The three lowest ⁴S levels of Fe²³⁺, by Lehmann's method

Fe²³⁺ has three electrons around a clamped point nucleus of charge Z = 26. In the continuum, H = Σᵢ(pᵢ²/2 − 26/rᵢ) + Σᵢ<ⱼ 1/rᵢⱼ hartree. The sector ⁴S has spin 3/2, L = 0 and even parity, with multiplets at E₁ ≤ E₂ ≤ …. Enclose E₁, E₂ and E₃.

Bounds and ranges are rounded outwards (lower ends down, upper ends up), with c and η rounded up. Gaps and the last table's ranges come from the printed numbers.

For a large nuclear charge Z, first-order perturbation theory gives:
order as Z → ∞ | configuration | energy | at Z = 26
1 | 93.8% 1s2s3s and 6.2% 1s2p3p | −(49/72)Z² + 0.3539Z | −450.85
2 | 93.8% 1s2p3p and 6.2% 1s2s3s | −(49/72)Z² + 0.4242Z | −449.03
3 | 97.4% 1s2s4s and 2.6% 1s2p4p | −(21/32)Z² + 0.2909Z | −436.06
4 | 97.4% 1s2p4p and 2.6% 1s2s4s | −(21/32)Z² + 0.3414Z | −434.75

Lehmann's method needs a proved count of the ⁴S levels below some ρ. Bazley's inequality 1/r₁₂ ≥ P(P r₁₂ P)⁻¹P gives solvable Hamiltonians below H, where P projects on pairs from a set of hydrogenic and compact Slater-type orbitals. All omitted orbitals of each l are lowered to the first of them (marked ≥) and feel no repulsion, so the lowest state that uses one is infinitely degenerate, and caps every bound.
orbitals | states | cap (core + omitted orbitals) | E₁ ≥ | E₂ ≥ | E₃ ≥ | E₄ ≥
no repulsion | – | – | −460.056 | −460.056 | −443.625 | −443.625
1s–4s, 2p–4p | 16 | ³S + ≥5s at −431.662 | −451.859 | −450.495 | −437.018 | −436.071
1s–5s, 2p–5p + 5 compact | 155 | ³S + ≥6s at −427.084 | −451.067 | −449.509 | −436.282 | −435.115
1s–5s, 2p–5p + 25 compact | 1637 | ³S + ≥6s at −427.056 | −451.004 | −449.280 | −436.188 | −434.955
1s–7s, 2p–7p, 3d–4d + 25 compact | 2830 | ³S + ≥8s at −422.949 | −451.003 | −449.277 | −436.187 | −434.941

From above, 500 Gaussians exp(−Σ aᵢⱼ rᵢ·rⱼ), projected on ⁴S, give E₁ ≤ −450.99495, E₂ ≤ −449.25844 and E₃ ≤ −436.1792. E₁ and E₂ are at least 1.7 apart; E₂ and E₃ are at least 13 apart; E₃ and E₄ are at least 1.2 apart. So exactly three levels lie below ρ = −434.941.

If (H − x)(H − ρ)/(H + c) is negative on a j-dimensional trial space, with H + c > 0, at least j levels lie between x and ρ. For normalized Ritz vectors ψᵢ with values Uᵢ, the inverse is needed only on Rᵢ = (H − Uᵢ)ψᵢ, and only from above (Goerisch). Split H into kinetic and potential energy, T + V. In this sector H ≥ −451.003, so a dilation gives 0.84T + V ≥ −451.003/0.84. Hence H + c ≥ 0.16(T + 40) for c = 544 ≥ 0.16 × 40 + 451.003/0.84. Heat kernels then give a matrix η ≥ ⟨Rᵢ,(T + 40)⁻¹Rⱼ⟩. As (ρ + c)/0.16 ≤ 682, level i loses about 682ηᵢᵢ/(ρ − Uᵢ) while that is well below the spacings. Otherwise a higher vector's loss can drag down the levels beneath it. The proved bounds solve the whole 3×3 problem, in ball arithmetic.
20 Gaussians (0.9 s):
  U₁ = −450.204, ‖R₁‖² = 49100, η₁₁ = 0.666, proved E₁ ≥ −537.8
  U₂ = −447.605, ‖R₂‖² = 66600, η₂₂ = 1.71, proved E₂ ≥ −495.1
  U₃ = −435.262, ‖R₃‖² = 59400, η₃₃ = 0.834, proved E₃ ≥ −470.9
60 Gaussians (2.2 s):
  U₁ = −450.968, ‖R₁‖² = 17300, η₁₁ = 0.0238, proved E₁ ≥ −454.44
  U₂ = −449.178, ‖R₂‖² = 17500, η₂₂ = 0.0609, proved E₂ ≥ −452.39
  U₃ = −436.119, ‖R₃‖² = 17500, η₃₃ = 0.0380, proved E₃ ≥ −451.5
200 Gaussians (13 s):
  U₁ = −450.9941, ‖R₁‖² = 2950, loss ≈ 682 × 8.62×10⁻⁴/16.1 = 0.037, proved E₁ ≥ −451.0312
  U₂ = −449.255, ‖R₂‖² = 4750, loss ≈ 682 × 0.00266/14.3 = 0.13, proved E₂ ≥ −449.382
  U₃ = −436.177, ‖R₃‖² = 3120, loss ≈ 682 × 0.00150/1.24 = 0.83, proved E₃ ≥ −436.997
500 Gaussians (92 s):
  U₁ = −450.99495, ‖R₁‖² = 1450, loss ≈ 682 × 4.55×10⁻⁵/16.1 = 0.0019, proved E₁ ≥ −450.99689
  U₂ = −449.25844, ‖R₂‖² = 1490, loss ≈ 682 × 1.50×10⁻⁴/14.3 = 0.0072, proved E₂ ≥ −449.26559
  U₃ = −436.1792, ‖R₃‖² = 1450, loss ≈ 682 × 8.54×10⁻⁵/1.24 = 0.047, proved E₃ ≥ −436.2263

Lower bounds with 500 Gaussians, and gaps relative to binding energies of about 33.3, 31.6 and 18.5:
method | E₁ | E₂ | E₃
comparison Hamiltonian | −451.003 (0.024%) | −449.277 (0.059%) | −436.187 (0.042%)
Lehmann without the weight 1/(H + c) | −1610 (3500%) | −554 (331%) | −542 (572%)
one vector, ρ = the next comparison level | −451.0095 (0.044%) | −449.26616 (0.024%) | −436.2263 (0.25%)
one vector, ρ = the bound just proved for the level above | −451.0094 (0.043%) | −449.26618 (0.024%) | −436.2263 (0.25%)
all three vectors together | −450.99689 (0.0058%) | −449.26559 (0.023%) | −436.2263 (0.25%)
For E₁, moving ρ from −449.277 to −434.941 by including the higher vectors narrows the gap by a factor of 7.5.

The ⁴S continuum starts at the lowest ³S level of Fe²⁴⁺, which a separate calculation puts in [−417.6616, −417.6614]. The best enclosures follow, with each binding energy also written as 288/ν². The last two columns are the trial states', and uncertified.
i | Eᵢ | Eᵢ − E₁ | binding | ν | ⟨Σrᵢ⟩ | repulsion
1 | [−450.99689, −450.99495] | 0 | [33.3333, 33.3355] | [2.939292, 2.939390] | 0.831 | 8.918
2 | [−449.26559, −449.25844] | [1.7293, 1.7385] | [31.5968, 31.6042] | [3.01872, 3.01909] | 0.773 | 10.56
3 | [−436.187, −436.1792] | [14.8079, 14.8177] | [18.5176, 18.5256] | [3.94284, 3.94371] | 1.26 | 7.328